Ground state of a quantum tree with seven Dirichlet ends

The wires are AB, BD, BE, EH, GJ, HK, IL, AO, CO, HO, IO, JO of length 1; AC, EF, EG, HI, JM, CO, GO of length 2. On each, the Hamiltonian is −d²/dx². At an end marked O, ψ = 0. At the vertices A to M, ψ is continuous and its outgoing slopes add up to zero. Bound the lowest level λ₁.

Bounds are rounded outwards (lower ones down, upper ones up), and the tabulated energies are rounded up. Gaps come from the printed bounds.

The total length is 26, and cutting BD, EF, HK, IL or JM would isolate a part from O, so rearrangement onto an interval with one free end gives λ₁ ≥ π²/2704 ≥ 0.00365.

The torsion function w solves −w″ = 1. Its vertex values, named after the vertices, obey Σ(own − neighbour's)/ℓ = Σℓ/2, summed over a vertex's wires, of lengths ℓ:

5A − 2B − C = 4
−2A + 6B − 2D − 2E = 3
−A + 4C = 5
−2B + 2D = 1
−2B + 6E − F − G − 2H = 6
−E + F = 2
−E + 4G − 2J = 5
−2E + 7H − I − 2K = 5
−H + 5I − 2L = 4
−2G + 5J − M = 4
−2H + 2K = 1
−2I + 2L = 1
−J + M = 2

So (A, B, C, D, E, F, G, H, I, J, K, L, M) = (678, 1143, 392, 1232, 1252, 1608, 892, 829, 573, 713, 918, 662, 1069)/178.

wire | ℓ | w, with x from the first end | maximum | ∫w | ∫w²
AB | 1 | 339/89 + 277x/89 − x²/2 | 6.421 at B | 5.20 | 27.59
AC | 2 | 339/89 + 35x/178 − x²/2 | 3.828 at x = 35/178 | 6.68 | 22.77
BD | 1 | 1143/178 + x − x²/2 | 6.921 at D | 6.75 | 45.65
BE | 1 | 1143/178 + 99x/89 − x²/2 | 7.034 at E | 6.81 | 46.42
EF | 2 | 626/89 + 2x − x²/2 | 9.034 at F | 16.73 | 140.73
EG | 2 | 626/89 − x/89 − x²/2 | 7.034 at E | 12.71 | 81.52
EH | 1 | 626/89 − 167x/89 − x²/2 | 7.034 at E | 5.93 | 35.62
GJ | 1 | 446/89 − 45x/89 − x²/2 | 5.011 at G | 4.59 | 21.17
HI | 2 | 829/178 + 25x/89 − x²/2 | 4.697 at x = 25/89 | 8.54 | 36.88
HK | 1 | 829/178 + x − x²/2 | 5.157 at K | 4.99 | 24.93
IL | 1 | 573/178 + x − x²/2 | 3.719 at L | 3.55 | 12.64
JM | 2 | 713/178 + 2x − x²/2 | 6.006 at M | 10.68 | 57.72
AO | 1 | 339/89 − 589x/178 − x²/2 | 3.809 at A | 1.99 | 5.16
CO | 2 | 196/89 − 9x/89 − x²/2 | 2.202 at C | 2.87 | 4.97
CO | 1 | 196/89 − 303x/178 − x²/2 | 2.202 at C | 1.18 | 1.81
GO | 2 | 446/89 − 134x/89 − x²/2 | 5.011 at G | 5.68 | 20.35
HO | 1 | 829/178 − 370x/89 − x²/2 | 4.657 at H | 2.41 | 7.63
IO | 1 | 573/178 − 242x/89 − x²/2 | 3.219 at I | 1.69 | 3.73
JO | 1 | 713/178 − 312x/89 − x²/2 | 4.006 at J | 2.09 | 5.69

For a positive function, the least value of −w″/w is a lower bound (Barta), so λ₁ ≥ 1/max w ≥ 0.1106. As a trial state, w gives λ₁ ≤ ∫w/∫w² ≈ 111.1/603.0, at most 0.1843.

Grounding one more vertex (ψ = 0 there) gives a lowest level of at most λ₂. The new torsion function peaks at 7.678 for A, 5.663 for B, 8.819 for C, 7.265 for D, 29/6 for E, 173/31 for F, 7.291 for G, 107/17 for H, 111/13 for I, 8.271 for J, 111/14 for K, 8.792 for L and 8.741 for M. With E grounded it has A = 29/15, B = 59/30, C = 26/15, D = 37/15, F = 2, G = 8/3, H = 23/14, I = 31/14, J = 17/6, K = 15/7, L = 19/7, M = 29/6 and peaks at M, so Barta gives λ₂ ≥ 0.206.

With more digits, the energy of w is 111.08/602.98 ≈ 0.18422, and its variance is 26/602.98 − 0.18422² ≈ 0.00918. Temple's bound is 0.18422 − 0.00918/(0.206 − 0.18422), which leaves nothing. Each further step solves −v″ = w and replaces w by v. The table gives its energy and variance, and Temple's bound both with λ₂ ≥ 0.206 and with λ₂ ≥ 0.311, which an exact count of levels proves.

step | upper | variance | lower, with 0.206 | with 0.311 | smaller gap/upper | time so far
1 | 0.1843 | 0.00918 | no bound | 0.1118 | 39% | <1 ms
2 | 0.1737 | 0.000406 | 0.1611 | 0.1707 | 1.7% | 3 ms
3 | 0.172693 | 4.5×10⁻⁵ | 0.17134 | 0.17236 | 0.19% | 5 ms
4 | 0.1725534 | 7.0×10⁻⁶ | 0.172344 | 0.172502 | 0.030% | 8 ms